Li₄Be¹⁵⁺ as a centred square, lowest π state: a lower bound from the local energy of a combination of Slater functions

An electron moves around these fixed nuclei, with positions (x, y, z) in bohr:
  1: charge 4 at (0, 0, 0)
  2: charge 3 at (2, 0, 0)
  3: charge 3 at (0, 2, 0)
  4: charge 3 at (−2, 0, 0)
  5: charge 3 at (0, −2, 0)
E is the lowest level that is odd in z. In atomic units, without the constant repulsion between the nuclei, H = −∇²/2 + V, where V is the sum over the nuclei of −(charge)/(distance from the nucleus). The lowest such state is χ = z times a positive function, as it has no nodes beyond those that its symmetry forces. Since ∇²χ = 0, ∇²(χf) = χΔf, where Δf = ∇²f + 2∇χ·∇f/χ.
A variational calculation with many Gaussians gives E ≈ −7.588 (computed). The task is to prove a lower bound without a basis set.

Terms that are alike share a coefficient, and are written as sums:
  Σ is over all the nuclei
  Σ_A is over nucleus 1
  Σ_B is over nuclei 2, 3, 4 and 5
  Σ_K is over the pairs (1, 2), (1, 3), (1, 4) and (1, 5), 2.0 apart
  Σ_L is over the pairs (2, 3), (2, 5), (3, 4) and (4, 5), 2.8 apart
  Σ_T is over the triples (1, 2, 3), (1, 2, 5), (1, 3, 4) and (1, 4, 5)
Inside a sum, a, b and d are the electron's distances from the first, second and third nucleus. So |∇a| = 1 and Δa = 4/a, and c = ∇a·∇b is the cosine of the angle between the directions to the two nuclei. Also r² = x² + y² + z².

For a positive function P, which may have cusps but no kink across a surface, the local energy of φ = χP is
  W = Hφ/φ = V − ΔP/(2P).
For any state ψ of this symmetry, integration by parts gives ⟨ψ|H − W|ψ⟩ = ∫|∇ψ − ψ∇φ/φ|²/2 ≥ 0, so E ≥ inf W (Barta's inequality). If P is a linear combination of fixed functions, W ≥ a given bound is one linear constraint on the coefficients for each point, so the best bound comes from linear programs, and needs no integrals. Only a few constraints are active. Adding a multiple of f to P changes W at the rate ((V − W)f − Δf/2)/P. The sum of these rates, weighted by the active constraints' Lagrange multipliers, is the rate at which the best bound starts to change, so it gives the coefficient's sign. The exception is an f that outgrows P far away, as a negative coefficient would then make P negative. Limits are for ε → 0⁺. Where W diverges, the constraint is that its leading coefficient is not negative, and the rates are those of that coefficient. The rates use the printed coefficients. Multipliers and optimized values are only computed. The multipliers add up to 1, apart from those where W diverges, and negligible ones are left out. “Proved” means that P > 0 and W ≥ the bound were verified for all configurations by interval arithmetic on boxes, with 1/r as a coordinate far away, and with each pole bounded through its coefficient. Proved bounds are rounded down, and the gaps and their percentages come from the bounds and E as printed.

Far away, W tends to −k²/2 if P falls off as exp(−kr), so the bound can only approach E if k ≤ √(−2E) ≈ 3.90. Start with equal orbitals on all the nuclei, P = Σ(exp(−3.7a)). At a nucleus, W has a pole with coefficient 7.4/P minus the charge. For one nucleus of each kind:
  nucleus 1: P ≈ 1.002, coefficient 3.385
  nucleus 2: P ≈ 1.001, coefficient 4.393
No pole is negative, and E ≥ −10.8 is proved, which leaves a gap of 3.2 to the computed E. W is lowest at (0.9, 0.9, 0), 1.3 from nucleus 1, which is constraint (1).

Each new term comes from a scan of simple ones, with exponents and constants sized from the variational calculation. Every candidate in turn is added, with all the coefficients roughly optimized, and is set aside if that fails or makes them very large. One of the rest is picked by how close its bound comes to the computed E, with a penalty for a long formula. The other candidates shown are sampled afterwards, favouring those that gain, but leaving out any that beat it or nearly tie. Pairs of the candidates shown are tried too, though some may be skipped. A pair is kept only if it looks clearly better than those tried that include the term picked and have no tiny coefficient. The search also tries dropping a term that it added earlier. These tries are reported only when they are adopted.

Round 1. About 70 candidates are tried for a term βf, including these:
  f = Σ_K((b − a) exp(−3.7b)), Δf = Σ_K((−4/a + 4/b − 14.8(b − a)/b + 7.4(c − 1) + 13.69(b − a)) exp(−3.7b)).
  f = Σ_K((a + b) exp(−1.85a − 1.85b)), Δf = Σ_K((4/a − 7.4(a + b)/a + 4/b − 7.4(a + b)/b − 7.4(1 + c) + 6.845(1 + c)(a + b)) exp(−1.85a − 1.85b)). It outgrows P far away, so β ≥ 0.
  f = exp(−3.7√(3 + r²)), Δf = (13.69r²/(3 + r²) + 3.7r²/((3 + r²)√(3 + r²)) − 18.5/√(3 + r²)) exp(−3.7√(3 + r²)).
  f = Σ_B(exp(−3.7a)/(3 + a)), Δf = Σ_B((−14.8/(a(3 + a)) + 13.69/(3 + a) − 4/(a(3 + a)²) + 7.4/(3 + a)² + 2/(3 + a)³) exp(−3.7a)).
  f = Σ_L(exp(−3.7b)/(1 + a) + exp(−3.7a)/(1 + b)), Δf = Σ_L((−14.8/(a(1 + b)) + 13.69/(1 + b) − 4/(b(1 + b)²) + 7.4c/(1 + b)² + 2/(1 + b)³) exp(−3.7a) + (−14.8/(b(1 + a)) + 13.69/(1 + a) − 4/(a(1 + a)²) + 7.4c/(1 + a)² + 2/(1 + a)³) exp(−3.7b)).
  f = Σ_K(exp(−3a − 3b)), Δf = Σ_K((−12/a − 12/b + 18 + 18c) exp(−3a − 3b)).
  f = Σ_L(exp(−0.74a − 2.96b) + exp(−2.96a − 0.74b)), Δf = Σ_L((−2.96/a − 11.84/b + 0.5476(17 + 8c)) exp(−0.74a − 2.96b) + (−11.84/a − 2.96/b + 0.5476(17 + 8c)) exp(−2.96a − 0.74b)).
With all the coefficients optimized again:
  f | rate at (1) | best β | bound
  Σ_K((b − a) exp(−3.7b)) | 2.2 | 0.41 | −9.9
  Σ_K((a + b) exp(−1.85a − 1.85b)) | 7.5 | 3.8 | −8.4
  exp(−3.7√(3 + r²)) | 0.054 | 270 | −8.8
  Σ_B(exp(−3.7a)/(3 + a)) | −0.10 | −2.6 | −10.3
  Σ_L(exp(−3.7b)/(1 + a) + exp(−3.7a)/(1 + b)) | 0.29 | 1.6 | −10.6
  Σ_K(exp(−3a − 3b)) | 0.067 | 5.5 | −10.5
  Σ_L(exp(−0.74a − 2.96b) + exp(−2.96a − 0.74b)) | 2.3 | 2.7 | −9.7
Keep Σ_K((a + b) exp(−1.85a − 1.85b)), so that P = Σ(exp(−3.7a)) + β Σ_K((a + b) exp(−1.85a − 1.85b)).
With β = 4, E ≥ −8.36 is proved, which leaves a gap of 0.77.
At the optimum, the active constraint is:
  (1) (0, 0, 0.8), 0.80 from nucleus 1: multiplier 1

Round 2. About 70 candidates are tried for a term γf, including these:
  f = Σ_A(a² exp(−3.7a)), Δf = Σ_A((10 − 29.6a + 13.69a²) exp(−3.7a)). It outgrows P far away, so γ ≥ 0.
  f = Σ_L(b² exp(−3.7a) + a² exp(−3.7b)), Δf = Σ_L((10 − 14.8b²/a + 13.69b² − 14.8bc) exp(−3.7a) + (10 − 14.8a²/b + 13.69a² − 14.8ac) exp(−3.7b)). It outgrows P far away, so γ ≥ 0.
  f = Σ_K((a + b)² exp(−1.85a − 1.85b)), Δf = Σ_K((8(a + b)/a − 7.4(a + b)²/a + 8(a + b)/b − 7.4(a + b)²/b + 4(1 + c) − 14.8(1 + c)(a + b) + 6.845(1 + c)(a + b)²) exp(−1.85a − 1.85b)). It outgrows P far away, so γ ≥ 0.
  f = z² exp(−3.7√(1 + r²))/(1 + r²), Δf = (6/(1 + r²) − 33.3z²/((1 + r²)√(1 + r²)) − 18z²/(1 + r²)² + 13.69r²z²/(1 + r²)² + 18.5r²z²/((1 + r²)²√(1 + r²)) + 8r²z²/(1 + r²)³) exp(−3.7√(1 + r²)).
With all the coefficients optimized again:
  f | rate at (1) | best γ | bound
  Σ_A(a² exp(−3.7a)) | 0.21 | 1.2 | −8.04
  Σ_L(b² exp(−3.7a) + a² exp(−3.7b)) | −0.32 | no gain (meaning under about 1% of what is left to gain)
  Σ_K((a + b)² exp(−1.85a − 1.85b)) | 0.14 | 0.42 | −8.27
  z² exp(−3.7√(1 + r²))/(1 + r²) | 0.069 | 2.8 | −8.12
Keep Σ_A(a² exp(−3.7a)), so that P = Σ(exp(−3.7a)) + β Σ_K((a + b) exp(−1.85a − 1.85b)) + γ Σ_A(a² exp(−3.7a)).
With γ = 1.2 and β = 1.7, E ≥ −8.05 is proved, which leaves a gap of 0.46.
At the optimum, the active constraints are:
  (1) (0, 0, 0.64), 0.64 from nucleus 1: multiplier 0.58
  (2) (1.7, 1.7, 0), 1.7 from nuclei 2 and 3: multiplier 0.42

Round 3. About 70 candidates are tried for a term δf, including these:
  f = Σ_L((a − b) exp(−3.7a) + (b − a) exp(−3.7b)), Δf = Σ_L((4/a − 14.8(a − b)/a − 4/b + 7.4(c − 1) + 13.69(a − b)) exp(−3.7a) + (−4/a + 4/b − 14.8(b − a)/b + 7.4(c − 1) + 13.69(b − a)) exp(−3.7b)).
  f = Σ_T(exp(−1.3a − 1.3b − 1.3d)).
  f = Σ_L(ab exp(−3a − 3b)), Δf = Σ_L((4a/b + 4b/a − 6a(3 + c) − 6b(3 + c) + 2c + 18ab(1 + c)) exp(−3a − 3b)).
  f = Σ_B(exp(−3.7a)), Δf = Σ_B((13.69 − 14.8/a) exp(−3.7a)).
  f = Σ_A(a exp(−3.7a)), Δf = Σ_A((4/a − 22.2 + 13.69a) exp(−3.7a)).
  f = Σ_K(a exp(−3.7b)), Δf = Σ_K((4/a − 14.8a/b + 13.69a − 7.4c) exp(−3.7b)).
  f = Σ_B(exp(−3.7a)/(3 + a)).
With all the coefficients optimized again:
  f | rates at (1), (2) | weighted sum | best δ | bound
  Σ_L((a − b) exp(−3.7a) + (b − a) exp(−3.7b)) | 0.044, 2.3 | 0.99 | 0.15 | −7.96
  Σ_T(exp(−1.3a − 1.3b − 1.3d)) | −0.032, 0.063 | 0.0079 | no gain
  Σ_L(ab exp(−3a − 3b)) | −0.0013, 0.029 | 0.011 | 5.6 | −8.02
  Σ_B(exp(−3.7a)) | −0.047, −0.33 | −0.17 | −0.99 | −7.87
  Σ_A(a exp(−3.7a)) | 0.39, −0.033 | 0.21 | 1.1 | −7.90
  Σ_K(a exp(−3.7b)) | −0.043, −0.42 | −0.20 | −0.11 | −8.02
  Σ_B(exp(−3.7a)/(3 + a)) | −0.010, −0.11 | −0.052 | −2.6 | −7.93
Keep Σ_B(exp(−3.7a)), so that P = Σ(exp(−3.7a)) + β Σ_K((a + b) exp(−1.85a − 1.85b)) + γ Σ_A(a² exp(−3.7a)) + δ Σ_B(exp(−3.7a)).
With δ = −0.99, γ = 1.2 and β = 1, E ≥ −7.88 is proved, which leaves a gap of 0.29.
At the optimum, the active constraints are:
  (1) (0.47, 0.47, 0), 0.66 from nucleus 1: multiplier 0.85
  (2) (0.01, 0, 0.71), 0.71 from nucleus 1: multiplier 0.15
  (3) (2 + ε, 0, 0), on nucleus 2: the coefficient of 1/ε in W, multiplier 0.0022

Round 4. So far k = 3.7. Try other values in P = Σ(exp(−ka)) + β Σ_K((a + b) exp(−0.5ka − 0.5kb)) + γ Σ_A(a² exp(−ka)) + δ Σ_B(exp(−ka)), optimizing the coefficients for each:
  k = 2.8: −8.389
  k = 3.1: −8.190
  k = 3.3: −8.055
  k = 3.6: −7.926
  k = 3.7: −7.871
  k = 3.8: −7.844
Keep k = 3.8, so that P = Σ(exp(−3.8a)) + β Σ_K((a + b) exp(−1.9a − 1.9b)) + γ Σ_A(a² exp(−3.8a)) + δ Σ_B(exp(−3.8a)).
With δ = −0.995, γ = 1.3 and β = 1.1, E ≥ −7.85 is proved, which leaves a gap of 0.26.
At the optimum, the active constraints are:
  (1) (2.2, 2.2, 0), 2.2 from nuclei 2 and 3: multiplier 0.8
  (2) (0, 0, 0.68), 0.68 from nucleus 1: multiplier 0.2
  (3) (2 + ε, 0, 0), on nucleus 2: the coefficient of 1/ε in W, multiplier 0.0094

Round 5. About 60 candidates are tried for a term ηf, including these:
  f = Σ_L(exp(−1.9a − 1.9b)/(a + b)), Δf = Σ_L((−7.6/(a(a + b)) − 7.6/(b(a + b)) + 7.22(1 + c)/(a + b) − 4/(a(a + b)²) − 4/(b(a + b)²) + 7.6(1 + c)/(a + b)² + 4(1 + c)/(a + b)³) exp(−1.9a − 1.9b)).
  f = Σ_K(exp(−3.8a − 1.9b)), Δf = Σ_K((−15.2/a − 7.6/b + 3.61(5 + 4c)) exp(−3.8a − 1.9b)).
  f = Σ_K(ab exp(−1.9a − 1.9b)), Δf = Σ_K((4a/b + 4b/a − 3.8a(3 + c) − 3.8b(3 + c) + 2c + 7.22ab(1 + c)) exp(−1.9a − 1.9b)).
  f = Σ_L((a − b)² exp(−1.9a − 1.9b)), Δf = Σ_L((8(a − b)/a − 7.6(a − b)²/a − 8(a − b)/b − 7.6(a − b)²/b + 4(1 − c) + 7.22(1 + c)(a − b)²) exp(−1.9a − 1.9b)).
With all the coefficients optimized again:
  f | rates at (1), (2), (3) | weighted sum | best η | bound
  Σ_L(exp(−1.9a − 1.9b)/(a + b)) | 0.088, −0.0081, 0.084 | 0.070 | 0.66 | −7.828
  Σ_K(exp(−3.8a − 1.9b)) | −0.0030, −0.063, 0.0065 | −0.015 | −0.35 | −7.840
  Σ_K(ab exp(−1.9a − 1.9b)) | 0.96, −0.19, −1.6 | 0.71 | 0.039 | −7.819
  Σ_L((a − b)² exp(−1.9a − 1.9b)) | −0.69, −0.013, 2.8 | −0.53 | −0.26 | −7.800
Keep Σ_L((a − b)² exp(−1.9a − 1.9b)), so that P = Σ(exp(−3.8a)) + β Σ_K((a + b) exp(−1.9a − 1.9b)) + γ Σ_A(a² exp(−3.8a)) + δ Σ_B(exp(−3.8a)) + η Σ_L((a − b)² exp(−1.9a − 1.9b)).
With η = −0.26, δ = −0.98, γ = 1.5 and β = 1.1, E ≥ −7.81 is proved, which leaves a gap of 0.22.

Round 6. About 60 candidates are tried for a term ζf, including these:
  f = Σ_A(exp(−6a)), Δf = Σ_A((36 − 24/a) exp(−6a)).
  f = Σ_L((a + b)² exp(−1.9a − 1.9b)), Δf = Σ_L((8(a + b)/a − 7.6(a + b)²/a + 8(a + b)/b − 7.6(a + b)²/b + 4(1 + c) − 15.2(1 + c)(a + b) + 7.22(1 + c)(a + b)²) exp(−1.9a − 1.9b)).
  f = exp(−6√(1 + r²)), Δf = (36r²/(1 + r²) + 6r²/((1 + r²)√(1 + r²)) − 30/√(1 + r²)) exp(−6√(1 + r²)).
  f = Σ_B(exp(−6a)), Δf = Σ_B((36 − 24/a) exp(−6a)).
With all the coefficients optimized again:
  f | best ζ | bound
  Σ_A(exp(−6a)) | −0.33 | −7.766
  Σ_L((a + b)² exp(−1.9a − 1.9b)) | no gain
  exp(−6√(1 + r²)) | 32 | −7.763
  Σ_B(exp(−6a)) | no gain
Keep exp(−6√(1 + r²)), so that P = Σ(exp(−3.8a)) + β Σ_K((a + b) exp(−1.9a − 1.9b)) + γ Σ_A(a² exp(−3.8a)) + δ Σ_B(exp(−3.8a)) + η Σ_L((a − b)² exp(−1.9a − 1.9b)) + ζ exp(−6√(1 + r²)).
With ζ = 30, η = −0.3, δ = −0.98, γ = 2 and β = 1.6, E ≥ −7.772 is proved, which leaves a gap of 0.18.

Round 7. About 55 candidates are tried for a term κf, including these:
  f = Σ_L(ab exp(−3a − 3b)).
  f = Σ_T((a + b + d) exp(−1.3a − 1.3b − 1.3d)).
  f = Σ_T(abd exp(−1.3a − 1.3b − 1.3d)).
  f = Σ_K(exp(−3.04a − 0.76b)), Δf = Σ_K((−12.16/a − 3.04/b + 0.5776(17 + 8c)) exp(−3.04a − 0.76b)).
  f = Σ_T(exp(−1.3a − 1.3b − 1.3d)).
  f = Σ_L(exp(−3.8b)/(3 + a) + exp(−3.8a)/(3 + b)), Δf = Σ_L((−15.2/(a(3 + b)) + 14.44/(3 + b) − 4/(b(3 + b)²) + 7.6c/(3 + b)² + 2/(3 + b)³) exp(−3.8a) + (−15.2/(b(3 + a)) + 14.44/(3 + a) − 4/(a(3 + a)²) + 7.6c/(3 + a)² + 2/(3 + a)³) exp(−3.8b)).
With all the coefficients optimized again:
  f | best κ | bound
  Σ_L(ab exp(−3a − 3b)) | −2.6 | −7.743
  Σ_T((a + b + d) exp(−1.3a − 1.3b − 1.3d)) | 0.18 | −7.752
  Σ_T(abd exp(−1.3a − 1.3b − 1.3d)) | 0.14 | −7.677
  Σ_K(exp(−3.04a − 0.76b)) | −0.44 | −7.750
  Σ_T(exp(−1.3a − 1.3b − 1.3d)) | −1.5 | −7.732
  Σ_L(exp(−3.8b)/(3 + a) + exp(−3.8a)/(3 + b)) | −1.2 | −7.725
Keep Σ_T(abd exp(−1.3a − 1.3b − 1.3d)), so that P = Σ(exp(−3.8a)) + β Σ_K((a + b) exp(−1.9a − 1.9b)) + γ Σ_A(a² exp(−3.8a)) + δ Σ_B(exp(−3.8a)) + η Σ_L((a − b)² exp(−1.9a − 1.9b)) + ζ exp(−6√(1 + r²)) + κ Σ_T(abd exp(−1.3a − 1.3b − 1.3d)).
With κ = 0.1, ζ = 30, η = −0.3, δ = −0.97, γ = 2.12 and β = 1.26, E ≥ −7.68 is proved, which leaves a gap of 0.092.
At the optimum, the active constraints are:
  (1) (0.53, 0.53, 0.98), 1.2 from nucleus 1: multiplier 0.53
  (2) (0.32, 0.35, 0.01), 0.47 from nucleus 1: multiplier 0.26
  (3) (0.68, 0.68, 0), 0.96 from nucleus 1: multiplier 0.17
  (4) (0.92, 2.34, 0), 0.98 from nucleus 3: multiplier 0.04

Round 8. About 50 candidates are tried for a term νf, including these:
  f = Σ_B(exp(−10a)), Δf = Σ_B((100 − 40/a) exp(−10a)).
  f = Σ_A(exp(−6a)).
  f = Σ_B(exp(−6a)).
  f = Σ_A(a exp(−6a)), Δf = Σ_A((4/a − 36 + 36a) exp(−6a)).
  f = Σ_B(a³ exp(−3.8a)), Δf = Σ_B((18a − 38a² + 14.44a³) exp(−3.8a)). It outgrows P far away, so ν ≥ 0.
  f = Σ_L(exp(−3a − 3b)), Δf = Σ_L((−12/a − 12/b + 18 + 18c) exp(−3a − 3b)).
With all the coefficients optimized again:
  f | rates at (1), (2), (3), (4) | weighted sum | best ν | bound
  Σ_B(exp(−10a)) | −0.000011, −0.0000095, −0.00018, −0.23 | −0.0092 | no gain
  Σ_A(exp(−6a)) | −0.081, 0.067, −0.17, −0.00051 | −0.054 | −0.41 | −7.651
  Σ_B(exp(−6a)) | −0.0056, −0.0034, −0.022, −2.1 | −0.092 | −0.015 | −7.676
  Σ_A(a exp(−6a)) | −0.061, 0.29, −0.081, −0.0011 | 0.029 | 1.4 | −7.653
  Σ_B(a³ exp(−3.8a)) | −0.13, −0.29, −0.21, 10 | 0.22 | no gain
  Σ_L(exp(−3a − 3b)) | −0.000638, −0.000774, 0.00299, 0.000775 | −0.00000008 | no gain
Keep Σ_A(exp(−6a)), so that P = Σ(exp(−3.8a)) + β Σ_K((a + b) exp(−1.9a − 1.9b)) + γ Σ_A(a² exp(−3.8a)) + δ Σ_B(exp(−3.8a)) + η Σ_L((a − b)² exp(−1.9a − 1.9b)) + ζ exp(−6√(1 + r²)) + κ Σ_T(abd exp(−1.3a − 1.3b − 1.3d)) + ν Σ_A(exp(−6a)).
With ν = −0.41, κ = 0.13, ζ = 6, η = −0.25, δ = −0.97, γ = 1.52 and β = 0.95, E ≥ −7.654 is proved, which leaves a gap of 0.066.

In all, P = Σ(exp(−3.8a)) + 0.95 Σ_K((a + b) exp(−1.9a − 1.9b)) + 1.52 Σ_A(a² exp(−3.8a)) − 0.97 Σ_B(exp(−3.8a)) − 0.25 Σ_L((a − b)² exp(−1.9a − 1.9b)) + 6 exp(−6√(1 + r²)) + 0.13 Σ_T(abd exp(−1.3a − 1.3b − 1.3d)) − 0.41 Σ_A(exp(−6a))
gives E ≥ −7.654. The gap is 0.87% of the binding energy, −E.